Bounds on ground-state correlations in the spinless t–V model on a chain with triangles, pentagons and four sites per cell at n = 1/2

Spinless fermions move on an infinite one-dimensional lattice with sites A, B, C and D in each cell. Each cell's bonds, with the far end's cell offset in brackets, are of four types:
  α: A–C, B–C
  β: C–D, C–D(1)
  γ: B–A(1)
  δ: D–D(1)
Coordination numbers are 2 for A and B, and 4 for C and D.

  H = Σ_bonds [−t T_ij + V q_i q_j],

with T_ij = c†_i c_j + h.c. and q_i = n_i − ½. Here t = 1 and V = 1. There are n = 1/2 fermions per site, or 2 per cell, and e is the ground-state energy per site. What can be proved about ⟨q(D0) q(D1)⟩ and ⟨T(A0,C0)⟩ and about other local means, in any ground state averaged over the translations and point symmetries of H? Sites are named by position, so B1 is site B of cell 1.

Bounds and proved ranges are rounded outwards (lower ends down, upper ends up), and a tiny safety margin can shift even round values. Percentages and ratios come from the printed numbers.

The state's expectation values (moments) have the given density, and obey four more kinds of constraint. Minimizing and maximizing a mean over all symmetric moments that do so is a semidefinite program, whose dual certifies the range.

Positivity: ⟨O†O⟩ ≥ 0 for every O on one bond, and for all linear combinations of the following. Operators are taken from windows: those of radius 0 to 2, counted in bonds, around the sites B0 C0 D0 A1 C1 D1 hold 6, 11 and 18 sites. The largest supplies c_i. That of radius 1 supplies n_i; c†_i c_j; c_i c_j; q_i c_j. Here a pair i, j is a bond. Adjoints are included. Positivity is also imposed for all O on the sites B0 C0 D0 A1 C1 D1. These involve 760 moments and give e ≥ −0.90317.

Energy: a ground state lies below every trial state. Uncorrelated sites, filled at random, have energy 0. A Hartree–Fock state with about equal densities on equivalent sites gives e ≤ −0.88346. Matrix-product states of bond dimension 16 and 40 give e ≤ −0.89290 and −0.89309. So the moments' energy is held below −0.89309.

Stationarity: ⟨[H, O]⟩ = 0 for every number-conserving O. A search among O of low degree gave 23 independent equations with no new moments, raising the bound to −0.90269. Examples follow.
O = c†_i c_j − h.c., with i = D1, j = C1, gives after merging equivalent terms
  −2⟨q(C1)⟩ + 2⟨q(D1)⟩ + ⟨T(A1,D1)⟩ + ⟨T(B1,D1)⟩ − ⟨T(C1,D1)⟩ + ⟨T(D1,D2)⟩ − ⟨T(C0,C1)⟩ − ⟨T(D0,C1)⟩ − ⟨q(A1) T(C1,D1)⟩ − ⟨q(B1) T(C1,D1)⟩ + ⟨q(C0) T(C1,D1)⟩ + ⟨q(D0) T(C1,D1)⟩ = 0.
From the best trial state's unrounded means these terms are about −0.04, −0.12, −0.16, 0.03, −0.44, 0.45, 0.19, 0.10, −0.05, −0.001, 0.05 and −0.01, which cancel to two decimals. Without stationarity, the moments found at the lowest and highest ⟨q(D0) q(D1)⟩ make it 0.15 and −0.24.
O = c†_i c_j − h.c., with i = C1, j = A1, gives after merging equivalent terms
  −2⟨q(A1)⟩ + 2⟨q(C1)⟩ − ⟨T(A1,B1)⟩ − ⟨T(A1,D1)⟩ − ⟨T(A1,D2)⟩ + ⟨T(B0,C1)⟩ + ⟨q(A1) T(B1,C1)⟩ + ⟨q(D1) T(A1,C1)⟩ + ⟨q(D2) T(A1,C1)⟩ − ⟨q(B0) T(A1,C1)⟩ = 0.
From the best trial state's unrounded means these terms are about −0.04, 0.04, −0.03, 0.16, −0.03, −0.05, 0.003, 0.02, −0.04 and −0.03, which cancel to two decimals.

Stability: the state is a ground state of H − μN for some chemical potential μ, so ⟨O†[H − μN, O]⟩ ≥ 0. This is imposed for linear combinations of one-site operators from the window of radius 1. Since μ is unknown, they have to conserve N. For Hermitian O it is the sum rule ⟨[O, [H, O]]⟩ ≥ 0:
  O = q(D0) gives 2⟨T(C0,D0)⟩ + 2⟨T(D0,D1)⟩ ≥ 0.

The table has the proved ranges as constraints are added, and then as some are weakened again.
constraints | ⟨q(D0) q(D1)⟩ | ⟨T(A0,C0)⟩ | seconds
single bonds and energy | −0.250 to 0.250 | −0.964 to 1.000 | <0.1
positivity and energy | −0.128 to −0.020 | 0.382 to 0.575 | 2
+ stationarity | −0.113 to −0.028 | 0.434 to 0.525 | 2
+ stability | −0.113 to −0.028 | 0.434 to 0.525 | 3
all four, with the mean-field ceiling −0.88346 | −0.124 to −0.011 | 0.410 to 0.539 | 3
no energy ceiling | −0.250 to 0.250 | −0.001 to 0.669 | 2
no energy ceiling and no stability | −0.250 to 0.250 | −0.659 to 0.669 | 2
For ⟨q(D0) q(D1)⟩, stationarity narrows the range by 21%. With no ceiling it is 5.9 times as wide. For ⟨T(A0,C0)⟩, stationarity narrows the range by 53%. With no ceiling it is 7.4 times as wide, and there stability cuts 50% of the range.

With all constraints, the proved ranges are these, beside uncertified values.
mean | bonds apart | proved range | best trial state | mean field
⟨q(A0)⟩ | 0 | 0.002 to 0.035 | 0.020 | 0.020
⟨q(C0)⟩ | 0 | −0.018 to 0.046 | 0.019 | 0.021
⟨q(D0)⟩ | 0 | −0.097 to −0.005 | −0.059 | −0.060
⟨T(A0,C0)⟩ | 1 | 0.434 to 0.525 | 0.469 | 0.471
⟨T(D0,D1)⟩ | 1 | 0.400 to 0.526 | 0.453 | 0.453
⟨T(C0,D0)⟩ | 1 | 0.362 to 0.475 | 0.444 | 0.454
⟨T(B0,A1)⟩ | 1 | 0.702 to 0.819 | 0.794 | 0.806
⟨T(C0,C1)⟩ | 2 | −0.235 to −0.130 | −0.191 | −0.200
⟨T(A0,D0)⟩ | 2 | −0.194 to −0.092 | −0.165 | −0.170
⟨T(B0,C1)⟩ | 2 | −0.081 to −0.010 | −0.052 | −0.054
⟨q(D0) q(D1)⟩ | 1 | −0.113 to −0.028 | −0.059 | −0.048
⟨q(B0) q(A1)⟩ | 1 | −0.186 to −0.145 | −0.171 | −0.162
⟨q(A0) q(C0)⟩ | 1 | −0.108 to −0.062 | −0.077 | −0.055
⟨q(C0) q(D0)⟩ | 1 | −0.080 to −0.034 | −0.058 | −0.053
⟨q(D0) q(C1)⟩ | 2 | −0.054 to 0.073 | 0.002 | −0.004
⟨q(D0) q(D2)⟩ | 2 | −0.081 to 0.102 | 0.008 | 0.003

The ranges prove, for instance, ⟨q(A0)⟩ > ⟨q(D0)⟩, ⟨T(B0,A1)⟩ > ⟨T(A0,C0)⟩, ⟨T(B0,A1)⟩ > ⟨T(D0,D1)⟩ and ⟨T(B0,A1)⟩ > ⟨T(C0,D0)⟩. They exclude the mean-field value of ⟨q(A0) q(C0)⟩. The energy itself is known to 1.1% of the 0.89309 gained over the uncorrelated sites: −0.90269 ≤ e ≤ −0.89309.